Three charged spinless bosons on a sphere around a monopole

Three charged spinless bosons move on a continuous sphere of radius R = 1 bohr, pierced evenly by four flux quanta (all Landau levels, no Zeeman term). In units of R and ħ²/mR², and with kinetic momenta π, H = Σ½πᵢ² + ΣV over three pairs, with V = 1/r along the chord r. E is the lowest level with L = 3.

Bounds are rounded outwards (lower ones down, upper ones up). Gaps come from the printed numbers.

Shells l = 2, 3, 4, 5, … have energies 1, 4, 8, 13, … This symmetry first occurs in the configuration (2)³, and has 1, 3, 2, 2, 2, 5, 2, … multiplets at kinetic energies 3, 6, 9, 10, 12, 13, 15, … So r ≤ 2 gives E ≥ 3 + 3 × 0.5 = 4.5.

In Legendre polynomials 1/r = ΣPₖ and r = 4/3 − (4/5)P₁ − (4/21)P₂ − (4/45)P₃ − (4/77)P₄ − … By exchange symmetry and angular momentum J, that state and the first of some other symmetries have these numbers of pairs.
pair | J | ⟨1/r⟩ = ⟨P₀⟩ + ⟨P₁⟩ + … | ⟨r⟩ | L = 3 | L = 2 | L = 4 | L = 0
(2)², symmetric | 0 | 1 − 2/3 + 2/7 − 1/14 + 1/126 = 5/9 | 20/11 | 0 | 7/5 | 0 | 0
(2)², symmetric | 2 | 1 − 1/3 − 3/49 + 2/49 + 1/441 = 286/441 | 2600/1617 | 15/7 | 4/7 | 11/7 | 3
(2)², symmetric | 4 | 1 + 4/9 + 4/49 + 1/196 + 1/15876 ≈ 1.5312 | 0.96177 | 6/7 | 36/35 | 10/7 | 0
For L = 3, first order is 3 + 1 × (1.3897 + 1.3125), so E ≤ 5.703. Bazley's V ≥ Π(ΠV⁻¹Π)⁻¹Π, with Π projecting on this configuration, puts 1/⟨r⟩ for ⟨1/r⟩, giving 3 + 1 × (1.3327 + 0.8912) ≈ 5.224. The untouched levels start at 6, so E ≥ 5.223.

Projecting V + c on all products under a kinetic cut leaves the others above cut − 3c. For example 1/(V + 14.1) ≈ 0.0665 − 0.00373P₁ − 0.00325P₂ − 0.00289P₃ − … Against Rayleigh–Ritz there, relative to the Coulomb shift 2.49:
cut | multiplets | c | lower | upper | gap | time
10 | 6 | 1.5 | 5.420 | 5.516 | 3.9% | 20 ms
15 | 15 | 3.1 | 5.446 | 5.505 | 2.4% | 30 ms
22 | 34 | 5.5 | 5.459 | 5.500 | 1.6% | 70 ms
33 | 73 | 9.1 | 5.468 | 5.495 | 1.1% | 0.28 s
48 | 150 | 14.1 | 5.474 | 5.493 | 0.76% | 1.7 s
At the last cut c = 0 would give 5.454. Altogether 5.474 ≤ E ≤ 5.493. In the trial state's main configurations, the projected (and trial) state has weight 0.961 (0.957) in (2)³, 0.035 (0.039) in (2)²(3) and 0.003 (0.003) in (2)(3)², and its pairs average P₁ ≈ −0.167 (−0.169), P₂ ≈ −0.066 (−0.069) and P₃ ≈ 0.022 (0.021).

The same method encloses those other symmetries' lowest levels.
symmetry | first in | first order | lowest level | against E
L = 2 | (2)³ | 3 + 1 × (0.7778 + 0.3706 + 1.5749) ≈ 5.723 | [5.477, 5.508] | order undecided
L = 4 | (2)³ | 3 + 1 × (1.0191 + 2.1874) ≈ 6.207 | [5.885, 5.931] | 0.392 to 0.457 above
L = 0 | (2)³ | 3 + 1 × (1.9456) ≈ 4.946 | [4.94021, 4.94031] | 0.53369 to 0.55279 below